A ground-state bootstrap for a spin-½ chain with XXZ, ZXX and ZZ terms

Each site n ∈ ℤ has a spin ½, with Pauli matrices Xₙ, Yₙ, Zₙ, and

H = Σₙ [XₙXₙ₊₁Zₙ₊₂ + ZₙXₙ₊₁Xₙ₊₂ − 1.5 ZₙZₙ₊₁].

Without a trial state, bound ⟨ZₙZₙ₊₁⟩ and the energy per site, e, in every translation-invariant ground state.

Bounds are rounded outwards (lower ones down, upper ones up). Widths and percentages come from the printed bounds.

A ground state is stationary and no local operator A can lower its energy, so ⟨[H, A]⟩ = 0 and ⟨A†[H, A]⟩ ≥ 0. Here

[H, Xₙ] = 2i(−1.5Zₙ₋₁Yₙ − 1.5YₙZₙ₊₁ + Xₙ₋₂Xₙ₋₁Yₙ + YₙXₙ₊₁Xₙ₊₂),
[H, Yₙ] = 2i(1.5Zₙ₋₁Xₙ + 1.5XₙZₙ₊₁ − Xₙ₋₂Xₙ₋₁Xₙ + Zₙ₋₂Xₙ₋₁Zₙ + Xₙ₋₁ZₙZₙ₊₁ + Zₙ₋₁ZₙXₙ₊₁ − XₙXₙ₊₁Xₙ₊₂ + ZₙXₙ₊₁Zₙ₊₂),
[H, Zₙ] = 2i(−Zₙ₋₂Xₙ₋₁Yₙ − Xₙ₋₁YₙZₙ₊₁ − Zₙ₋₁YₙXₙ₊₁ − YₙXₙ₊₁Zₙ₊₂).

A semidefinite program over locally translation-invariant density matrices on four spins gives only ⟨ZₙZₙ₊₁⟩ ≥ −1. Each line adds one equation, or the real part of one inequality, rescaled and with its strings translated to the origin. It was picked for its gain and brevity, from up to 12 violated ones tried at that step. Its value at the previous optimum and the program's new bound follow. Any last steps that gained almost nothing are left out.
- A = 2X₂ + iZ₁Y₂: ⟨15Z₁Z₂ − 6Z₁Z₃ − 5X₁X₂Z₃ − 7Z₁X₂X₃ + 4Z₁X₃X₄⟩ ≥ 6 (was −21.00), and now ⟨ZₙZₙ₊₁⟩ ≥ −0.283.
- A = X₁Y₂: ⟨2Z₁Z₂ − 2X₁X₃ + 2Z₁Z₃ + 3X₁X₂Z₃ − 3Z₁Y₂Y₃ − 2X₁X₂X₃X₄ + 2X₁X₂Y₃Y₄ + 2X₁Z₂X₃Z₄⟩ = 0 (was −2.15), and now ⟨ZₙZₙ₊₁⟩ ≥ −0.256.
- A = Y₁X₂: ⟨2Z₁Z₂ − 2X₁X₃ + 2Z₁Z₃ − 3Y₁Y₂Z₃ + 3Z₁X₂X₃ − 2X₁X₂X₃X₄ + 2Y₁Y₂X₃X₄ + 2Z₁X₂Z₃X₄⟩ = 0 (was −1.72), and now ⟨ZₙZₙ₊₁⟩ ≥ −0.222.

Starting afresh from ⟨ZₙZₙ₊₁⟩ ≤ 1:
- A = 3Z₁ + Y₁Y₂: ⟨6X₁X₃ − 6Z₁Z₃ − 31X₁X₂Z₃ − 40Z₁X₂X₃ − 9Z₁Y₂Y₃ − 6X₁X₂X₃X₄ + 6X₁X₂Y₃Y₄ + 6X₁Z₂X₃Z₄⟩ ≥ 0 (was −6.00), and still ⟨ZₙZₙ₊₁⟩ ≤ 1.
- A = Y₁X₂: ⟨2Z₁Z₂ − 2X₁X₃ + 2Z₁Z₃ − 3Y₁Y₂Z₃ + 3Z₁X₂X₃ − 2X₁X₂X₃X₄ + 2Y₁Y₂X₃X₄ + 2Z₁X₂Z₃X₄⟩ = 0 (was 6.82), and now ⟨ZₙZₙ₊₁⟩ ≤ 0.923.
- A = 2Z₁ + Z₂ + Y₁Y₂: ⟨6X₁X₃ − 6Z₁Z₃ − 18X₁X₂Z₃ + 5Y₁Y₂Z₃ − 21Z₁X₂X₃ + 2Z₁Y₂Y₃ − 6X₁X₂X₃X₄ + 4X₁X₂Y₃Y₄ + 4X₁Z₂X₃Z₄ + 2Y₁Y₂X₃X₄ + 2Z₁X₂Z₃X₄⟩ ≥ 0 (was −2.87), and now ⟨ZₙZₙ₊₁⟩ ≤ 0.908.

Starting afresh from e ≤ 1.896:
- A = 3Y₂ − iZ₁X₂: ⟨30Z₁Z₂ − 9Z₁Z₃ − 28X₁X₂Z₃ − 6Y₁Y₂Z₃ − 30Z₁X₂X₃ − 6Z₁Y₂Y₃ + 6Z₁X₃X₄⟩ ≥ 9 (was −56.77), and now e ≤ 0.216.
- A = X₁X₂ − 3Y₁Y₂: ⟨15Z₁Z₂ + 9Z₁Z₃ − 10X₁X₂Z₃ − 10Z₁X₂X₃ − 3X₁X₂Z₄ − 3Z₁X₃X₄⟩ ≥ 0 (was −8.31), and now e ≤ 0.112.
- A = 2X₁ + iY₁Z₂: ⟨15Z₁Z₂ − 6Z₁Z₃ − 7X₁X₂Z₃ − 5Z₁X₂X₃ + 4X₁X₂Z₄⟩ ≥ 6 (was −5.30), and now e ≤ −0.243.

The state may be averaged over complex conjugation and over the Pauli strings that commute with H, which settles many equations. With the remaining ones that fit the window (for single strings A within it), and the inequalities of all A on k adjacent spins, the bounds are as follows. Widths are those of e, relative to the estimate |e| ≈ 1.98258 from the trial state below.

spins | k | equations | ⟨ZₙZₙ₊₁⟩ | e | width / |e| | time
3 | 1 | 0 | −0.555 to 1 | −2.501 to 0.001 | 126% | 0.05 s
4 | 2 | 2 | −0.174 to 0.893 | −2.351 to −0.499 | 93% | 0.08 s
5 | 3 | 4 | 0.254 to 0.832 | −2.002 to −0.891 | 56% | 0.2 s
6 | 4 | 20 | 0.414 to 0.821 | −2.0001 to −1.166 | 42% | 5 s

A matrix-product state of bond dimension 32 has ⟨ZₙZₙ₊₁⟩ = 0.8135 and proves e ≤ −1.98258. On six spins:

conditions | ⟨ZₙZₙ₊₁⟩
equations only | −1 to 0.832
equations, k = 1 | −0.264 to 0.832
equations, k = 2 | 0.010 to 0.832
equations, k = 3 | 0.308 to 0.827
equations, k = 4 | 0.414 to 0.821
e ≤ −1.98258 only | 0.727 to 0.863
equations, k = 4, e ≤ −1.98258 | 0.788 to 0.816

The interval from commutators, of width 0.407, is 3.0 times wider than the one from the trial energy, of width 0.136. On six spins positivity alone gives e ≥ −2.0003, and commutators raise that to −2.0001, closing about 1% of its gap to −1.98258. Without a trial state, the best bounds are 0.414 ≤ ⟨ZₙZₙ₊₁⟩ ≤ 0.821 and −2.0001 ≤ e ≤ −1.166. They come from the first table's row for six spins. The programs' certificates are not printed.